Bounds from concavity in the Hubbard model on a chain with hexagons and five sites per cell at n = 1

Spin-½ electrons move on an infinite one-dimensional lattice with sites A, B, C, D and E in each cell. Each cell's bonds, with the far end's cell offset in brackets, are of four types:
  α: A–B
  β: B–C
  γ: C–D, C–E
  δ: D–E(1), E–D(1)
Coordination numbers are 1 for A, 2 for B, and 3 for C, D and E.

  H = −Σ_bonds t T_ij + Σ_sites (U/2) q_i²,

with T_ij = Σ_σ (c†_iσ c_jσ + h.c.) and q_i = n_i − 1. Here t = 1 and U = 2. There is n = 1 electron per site, and e is the ground-state energy per site. What do energy bounds at other values of U prove about w = ⟨∂H/∂U⟩ per site, in any ground state at U = 2?

Bounds on e and w are rounded outwards (lower ones down, upper ones up). Gaps come from the printed numbers.

Here w = 0.1⟨q_i² on A⟩ + 0.1⟨q_i² on B⟩ + 0.1⟨q_i² on C⟩ + 0.2⟨q_i² on D and E⟩, averaged over equivalent terms. The ground state at U = 2 is a trial state at any other U, so e(U) ≤ e(2) + (U − 2)w. A lower bound at a larger U therefore limits w from below, and one at a smaller U from above.

Lower bounds come from Anderson's argument. In a symmetry-averaged state equivalent terms have equal means, so one cell of H has the same mean as any cluster operator h with the same total coefficient for each type of term. That mean is at least the lowest level of h over all particle numbers, or the sum of these if several clusters share h. The equivalent sites are D ~ E. The coefficients are optimized on the sites A0 B0 C0 D0 (I) and D0 C1 E1 D2 (II), and then on D0 A1 B1 C1 D1 E1 D2, there with T_ij and S_i·S_j allowed on further pairs (S_i the spin at i), in 1 s a point. Sites are named by position, so B1 is site B of cell 1. Upper bounds are from matrix-product states of bond dimension up to 56. The gap between the two is given relative to the energy that the upper bound gains over uncorrelated sites, filled at random so as to minimize just the on-site terms. These have energy 0.

At U = 2, with sites numbered from 1 as listed, the coefficients on four sites round to
  h on I = −T_12 − T_23 − 0.29 T_34 + q_1² + q_2² + 0.85 q_3² − 0.25 q_4².
  h on II = −1.71 T_23 − 2(T_13 + T_34)/2 + 0.15 q_2² + 2.25 q_3².
With 0, 1, 2, … electrons the lowest levels are about 2.60, 0.21, −1.63, −2.177, −2.180, −2.177, −1.63, 0.21, 2.60 on I; 2.40, −1.24, −3.374, −3.398, −3.398, −3.398, −3.374, −1.24, 2.40 on II. The proved minima give e ≥ [−2.1804 − 3.3985]/5 ≥ −1.116.

At U = 4, the coefficients on four sites round to
  h on I = −T_12 − T_23 − 0.35 T_34 + 2 q_1² + 2 q_2² + 1.27 q_3² − 0.21 q_4².
  h on II = −1.65 T_23 − 2(T_13 + T_34)/2 + 0.73 q_2² + 4.21 q_3².
The levels are about 5.06, 1.78, −0.59, −1.622, −1.620, −1.622, −0.59, 1.78, 5.06 on I; 4.94, −0.26, −2.39, −2.507, −2.507, −2.507, −2.39, −0.26, 4.94 on II. The proved minima give e ≥ [−1.6221 − 2.5068]/5 ≥ −0.826.

The table's other lower bounds, including all those on 7 sites, come from separate certificates that are not shown. Unless stated otherwise, what follows uses the better lower bound in each row.
U | lower bound, 4 sites | lower bound, 7 sites | upper bound | gap
0 | −1.541 | −1.446 | – | –
0.5 | −1.421 | −1.326 | – | –
1 | −1.310 | −1.216 | −1.115 | 9.1%
1.5 | −1.209 | −1.115 | – | –
2 | −1.116 | −1.023 | −0.921 | 11%
3 | −0.957 | −0.865 | – | –
4 | −0.826 | −0.736 | −0.638 | 15%
6 | −0.632 | −0.548 | – | –
8 | −0.501 | −0.424 | – | –

The chords from U = 2 are:
  to 0: w ≤ (−0.921 + 1.446)/2 ≤ 0.263
  to 0.5: w ≤ (−0.921 + 1.326)/1.5 ≤ 0.270
  to 1: w ≤ (−0.921 + 1.216) ≤ 0.295
  to 1.5: w ≤ (−0.921 + 1.115)/0.5 ≤ 0.388
  to 3: w ≥ (−0.865 + 0.921) ≥ 0.056
  to 4: w ≥ (−0.736 + 0.921)/2 ≥ 0.092
  to 6: w ≥ (−0.548 + 0.921)/4 ≥ 0.093
  to 8: w ≥ (−0.424 + 0.921)/6 ≥ 0.082
So 0.093 ≤ w ≤ 0.263, from U = 6 and 0. The trial state has 0.175 (uncertified). With four sites the range is 0.072 to 0.310. The short chord to 3 is not the best, and over so small a step the gap 0.102 amounts to 0.10 in w.

At U = 1 the best chords go to 4 and 0: w ≥ (−0.736 + 1.115)/3 ≥ 0.126 and w ≤ (−1.115 + 1.446) ≤ 0.331, against 0.211 in the trial state.
At U = 4 the best chords go to 8 and 1.5: w ≥ (−0.424 + 0.638)/4 ≥ 0.053 and w ≤ (−0.638 + 1.115)/2.5 ≤ 0.191, against 0.109 in the trial state.
These two ranges overlap, so they do not prove that w changes at all. Concavity also fills in the table: e(2.5) is at least the average of −1.023 and −0.865, so at least −0.944, and at most −0.921 + 0.5 × (0.263) ≤ −0.789.